A lower bound on the ³P° energy of Ga²⁷⁺ from three moments of the distance between electrons

In Ga²⁷⁺, N = 4 electrons move around a fixed nucleus of charge Z = 31. In atomic units their nonrelativistic Hamiltonian is H = Σ h_i + Σ 1/r_ij, with h = −½∇² − Z/r and the second sum over the 6 pairs. We bound E, the lowest energy with total spin S = 1, orbital angular momentum L = 1 and odd parity, in the continuum and not just in a basis set. H conserves those and the z components of S and L, so we fix them all. States and levels of H always mean those of this sector. Working is shown rounded, but the final bounds have been verified in interval arithmetic from the exact integrals. Bounds on E are rounded outwards, and the windows between them come from the printed numbers. Some other working uses unrounded values, so its last digits may not match, and a number printed as zero may only be small.

Shells and pairs
The levels of h are −Z²/2n², which is −480.5 for the K shell (1s) and −120.125 for the L shell (2s and 2p). Call everything orthogonal to them external, or X. There h ≥ −Z²/18 = −53.4. The lowest occupation of the shells is K²L², with a one-electron energy of −(5/4)Z² = −1201.25. Its only ³P° term comes from the configuration 1s² 2s 2p.

The mean of any function of r₁₂ in a pair state is a combination of the direct and exchange radial integrals F^k and G^k of its k-th Legendre component. For Z = 1 these are:
integral | r₁₂ | 1/r₁₂ | 1/r₁₂²
F⁰(1s,1s) | 35/16 | 5/8 | 2/3
F⁰(1s,2s) | 1007/162 | 17/81 | 0.09007
G⁰(1s,2s) | −896/19683 | 16/729 | 512/10935
F⁰(1s,2p) | 2549/486 | 59/243 | 0.08833
G¹(1s,2p) | −896/2187 | 112/2187 | 256/3645
F⁰(2s,2p) | 2001/256 | 83/512 | 17/420
G¹(2s,2p) | −837/256 | 45/512 | 3/56

They scale as 1/Z, Z and Z². Here are the pair states at Z = 31, with the mean number of pairs that the ³P° term has in each.
pair | number | integrals | ⟨r₁₂⟩ | ⟨1/r₁₂⟩ | ⟨1/r₁₂²⟩
1s² ¹S | 1 | F⁰ | 0.07056 | 19.38 | 640.7
1s2s ¹S | 1/2 | F⁰ + G⁰ | 0.1990 | 7.187 | 131.6
1s2s ³S | 3/2 | F⁰ − G⁰ | 0.2020 | 5.826 | 41.56
1s2p ¹P° | 1/2 | F⁰ + (1/3)G¹ | 0.1648 | 8.056 | 107.4
1s2p ³P° | 3/2 | F⁰ − (1/3)G¹ | 0.1736 | 6.998 | 62.39
2s2p ³P° | 1 | F⁰ − (1/3)G¹ | 0.2873 | 4.117 | 21.74

The upper bound
Summed over the pairs, the repulsion is 19.38 + (1/2)·7.187 + (3/2)·5.826 + (1/2)·8.056 + (3/2)·6.998 + 4.117 = 50.3, so the hydrogenic state has the energy −1150.9. With Z − q in place of Z in its orbitals, it has −(5/4)(Z² − q²) + 1.624(Z − q). That is least at q = 0.650, and gives E ≤ −1151.4. Hydrogenic orbitals with the separate charges 30.7 for 1s, 29.8 for 2s and 29.1 for 2p, made orthogonal in order of n, give E ≤ −1151.7.

A first lower bound
Bazley's inequality says that 1/r₁₂ ≥ Π(Π r₁₂ Π)⁻¹Π for any projector Π on pair states. For each pair we may choose Π according to where the other electrons are, since that commutes with everything that acts on the pair. Take Π to project on the KK, KL or LL pair states, whichever makes the number of K electrons 2. The resulting Hamiltonian conserves the occupation of the shells. With two K electrons, each pair within the K and L shells keeps a repulsion of 1/⟨r₁₂⟩. All other pairs keep nothing.

In K²L² the repulsion kept is 14.17 + (1/2)·5.024 + (3/2)·4.951 + (1/2)·6.069 + (3/2)·5.761 + 3.481 = 39.3, which gives an energy of −1162.0. In K²LX, the K and L electrons must have spin 1/2. Of such terms, 1s² 2s ²S keeps the least repulsion, 14.17 + (1/2)·5.024 + (3/2)·4.951 = 24.1. In the same way, each other occupation that occurs in the sector has a floor under its energy.
occupation | one-electron energy ≥ | lowest term | repulsion kept | floor
K²LX | −1134.5 | 1s² 2s ²S | 24.1 | −1110.4
K²X² | −1067.8 | 1s² ¹S | 14.2 | −1053.6
KL³ | −840.9 | – | 0 | −840.9
KL²X | −774.1 | – | 0 | −774.1
KLX² | −707.4 | – | 0 | −707.4
L⁴ | −480.5 | – | 0 | −480.5
L³X | −413.8 | – | 0 | −413.8
L²X² | −347.0 | – | 0 | −347.0
Of the remaining occupations that symmetry doesn't rule out, KX³ has the lowest floor, −640.7.
Every floor is higher, so E ≥ −1162.0.

Spending the spare energy
The other occupations have energy to spare, and we can trade it for more repulsion in the lowest one. Write V = 1/r₁₂, W = Π(Π r₁₂ Π)⁻¹Π and Q = 1 − Π. Bazley's inequality loses Δ = ΠVΠ − W. For any operator Y, expanding (1 − r₁₂Y)†V(1 − r₁₂Y) ≥ 0 gives V ≥ Y + Y† − Y†r₁₂Y. With Y = (1 − τ)W + τVΠ, that is V ≥ ΠVΠ − (1 − τ)²Δ + τ(QVΠ + ΠVQ). The last term takes the pair out of Π, and we remove it by completing a square with any κ > 0:
V ≥ ΠVΠ − (1 − τ)²Δ − τ²σ²/κ − κQ, where σ² = ΠV²Π − (ΠVΠ)².
The best τ is Δκ/(Δκ + σ²), which recovers τΔ. In return, a pair that is outside Π now attracts with strength κ. We use this only where the other electrons' shells are those of K²L² less a pair in Π, with its own κ and τ for KK, KL and LL pairs, and keep Bazley's inequality elsewhere.

For example, 1s2p ³P° has Δ = 6.998 − 1/0.1736 = 1.24 and σ² = 62.39 − 6.998² = 13.4. For small κ a class of pairs recovers about κΔ²/σ². Summed over the pairs:
pairs | Δ | σ² | Δ²/σ²
KK | 5.20 | 265 | 0.10
KL | 5.24 | 92.8 | 0.30
LL | 0.636 | 4.79 | 0.085

Each other occupation pays for every pair whose removal leaves the same shells as removing a pair from K²L². Its spare energy, the height of its floor above −1162.0, has to cover both that payment and the gain in the bound.
occupation | spare energy | payment
K²LX | 51.6 | 2κ_KL + κ_LL
K²X² | 108.4 | κ_LL
KL³ | 321.1 | 3κ_KK + 3κ_KL
KL²X | 387.8 | κ_KK + 2κ_KL
KLX² | 454.6 | κ_KL
L⁴ | 681.5 | 6κ_KK
L³X | 748.2 | 3κ_KK
L²X² | 815.0 | κ_KK

The occupation with the least to spare for each payment is K²LX. A unit of its spare energy buys at first 0.30/2 = 0.15 from KL pairs or 0.085 from LL pairs. It pays nothing for KK pairs, so only the other occupations limit κ_KK. We optimize the prices in several forms, to two digits, and note which occupation has the least left over.
form | κ_KK | κ_KL | κ_LL | least left over | gain
all equal | 15 | 15 | 15 | K²LX | 4.0
only KK pairs | 100 | 0 | 0 | KL³ | 3.4
only KK and KL pairs | 82 | 22 | 0 | K²LX | 6.1
only KK and LL pairs | 100 | 0 | 47 | K²LX | 4.0
all free | 85 | 19 | 6.1 | K²LX | 6.3

The proof
KK pairs: σ²/κ is 265/85 = 3.12, so take τ = 0.63 ≈ 5.20/(5.20 + 3.12). The loss is 0.37²·5.20 + 0.63²·3.12 = 1.95.
KL pairs: σ²/κ is 92.8/19 = 4.88, so take τ = 0.52 ≈ 5.24/(5.24 + 4.88). The loss is 0.48²·5.24 + 0.52²·4.88 = 2.53.
LL pairs: σ²/κ is 4.79/6.1 = 0.785, so take τ = 0.45 ≈ 0.636/(0.636 + 0.785). The loss is 0.55²·0.636 + 0.45²·0.785 = 0.351.
So K²L² keeps a repulsion of 50.3 − 4.8 = 45.5, for an energy of −1155.7. After paying, the lowest other floors are −1110.4 − 2·19 − 6.1 = −1154.5 for K²LX, −840.9 − 3·85 − 3·19 = −1152.9 for KL³ and −1053.6 − 6.1 = −1059.7 for K²X².

Result
−1155.8 ≤ E ≤ −1151.7. The window of 4.1 is 8.1% of the hydrogenic state's repulsion, where Bazley's inequality alone left 10.3.